When do the charges 3 and −5 bind the state (1,0,2)?

An electron in ℝ³ has H = −½Δ − 3/r_A + 5/r_B in atomic units, with A and B fixed R apart. In ξ = (r_A+r_B)/R and η = (r_B−r_A)/R, that state has axial angular momentum m = 2, one node in ξ and no node in η. We enclose the critical distance R* beyond which its energy E is negative.

Bounds are rounded outwards (lower ones down, upper ones up). Gaps and percentages come from the printed bounds, and the last table's shares are rounded down.

Far apart it is A's n = 4 parabolic state with n₁ = 1 and n₂ = 0, and E ≈ −9/32 + 5/R − 10/R², whose first two terms cancel at R = 160/9. By scaling, a level once bound stays so as R grows. At zero energy, 2r_Ar_B·H splits into X = −∂(ξ²−1)∂ + 4/(ξ²−1) + 2Rξ and Y = −∂(1−η²)∂ + 4/(1−η²) − 8Rη. The state is bound exactly when X's second eigenvalue α and Y's lowest β have α + β < 0.
Put κ² = 4R and x = κ(ξ−1). Expand in Laguerre functions, f = x e^(−x/2) Σ cₖLₖ⁽²⁾(x), whose squared norms go as the binomials C(k+2,2). X is the diagonal κ(2k+3) + κ²/2 + ¼, plus D†D with D = x d/dx + ½, minus 2κ/(x+2κ). D†D is a sum of squares, Σ ¼C(k+2,2)[k·cₖ₋₁ − (k+3)cₖ₊₁]². The last term is −1 plus more squares, since f²x/(x+2κ) is the minimum of (f−d)² + xd²/(2κ) over a second series d with coefficients dₖ. On series Σ (2l+1)uₗPₗ⁽²⁾(η) of associated Legendre functions, Y has the form Σ C(l+2,4)[(2l+1)(l²+l−8R)uₗ² + 8R(l+3)(uₗ−uₗ₊₁)²]. Dropping squares lowers every eigenvalue, setting coefficients to zero raises it, and the negative pivots of Gaussian elimination count a form's negative eigenvalues. Forms are shown rounded, but their pivots come from the exact ones.

Take κ = 7.4, so R = 13.69, and drop the squares that reach k ≥ 4 or l ≥ 10. X − 66 leaves a tail ≥ 42.0 and
−17.17c₀² − 7.11c₁² + 74.58c₂² + 272.3c₃² + 0.25(3c₁)² + 0.75(c₀ − 4c₂)² + 1.5(2c₁ − 5c₃)² + (c₀ − d₀)² + 3(c₁ − d₁)² + 6(c₂ − d₂)² + 10(c₃ − d₃)² + 0.2027(d₀ − d₁)² + 0.8108(d₁ − d₂)² + 2.027(d₂ − d₃)²,
with the pivots 1.20 (d₀), −16.3 (c₀), 3.98 (d₁), 1.88 (c₁), 8.47 (d₂), 88.9 (c₂), 11.5 (d₃), 186 (c₃), so α ≥ 66. Y + 66 leaves a tail ≥ 66.4 and this matrix:
l | diagonal | to l+1 | pivot
2 | 360 | −547.6 | 360
3 | 2730 | −3286 | 1897
4 | 11610 | −11500 | 5919
5 | 36960 | −30666 | 14620
6 | 98280 | −68998 | 33959
7 | 230580 | −137995 | 90390
8 | 492660 | −252991 | 281987
9 | 544421 | – | 317444
With no negative pivot, β ≥ −66, so R* ≥ 13.69.

Take κ = 7.6, so R = 14.44, and zero the coefficients with k ≥ 4 or l ≥ 10. X − 69 leaves the form
−18.07c₀² − 8.61c₁² + 73.98c₂² + 275.3c₃² + 0.25(3c₁)² + 0.75(c₀ − 4c₂)² + 1.5(2c₁ − 5c₃)² + 2.5(3c₂)² + 3.75(4c₃)² + (c₀ − d₀)² + 3(c₁ − d₁)² + 6(c₂ − d₂)² + 10(c₃ − d₃)² + 0.1974(d₀ − d₁)² + 0.7895(d₁ − d₂)² + 1.974(d₂ − d₃)² + 3.947d₃²,
with the pivots 1.20 (d₀), −17.2 (c₀), 3.96 (d₁), 0.365 (c₁), 7.62 (d₂), 110 (c₂), 15.4 (d₃), −334 (c₃), so α < 69. Y + 69 leaves this matrix:
l | diagonal | to l+1 | pivot
2 | 375 | −577.6 | 375
3 | 2835 | −3466 | 1945
4 | 12015 | −12130 | 5841
5 | 38115 | −32346 | 12927
6 | 101010 | −72778 | 20073
7 | 236250 | −145555 | −27609
8 | 503370 | −266851 | 1.27×10⁶
9 | 996930 | – | 940892
With one negative pivot, β < −69, so R* < 14.44.

With R tuned, longer cuts close in on R*:
Laguerre terms | Legendre terms | R* ≥ | R* < | gap/R* | time
3 | 2 | 5 | 117 | 792% | 10 ms
3 | 4 | 9.3 | 17.0 | 54% | 10 ms
3 | 6 | 12.6 | 14.5 | 13% | 10 ms
4 | 8 | 14.094 | 14.146 | 0.37% | 20 ms
6 | 10 | 14.13834 | 14.13893 | 0.0042% | 20 ms
9 | 12 | 14.1388391 | 14.1388453 | 4.4×10⁻⁵% | 40 ms
The estimate 160/9 was 26% too large.

Past 14.1, separation at E < 0 encloses the energy:
R | E | share of −9/32, at least | large-R series
16 | [−0.0232, −0.0231] | 8.2% | −0.00781
18 | [−0.0451, −0.0450] | 16% | −0.0343
23 | [−0.0878, −0.0877] | 31% | −0.0828
28 | [−0.119, −0.118] | 41% | −0.115
42 | [−0.169, −0.168] | 59% | −0.168
71 | [−0.213, −0.212] | 75% | −0.213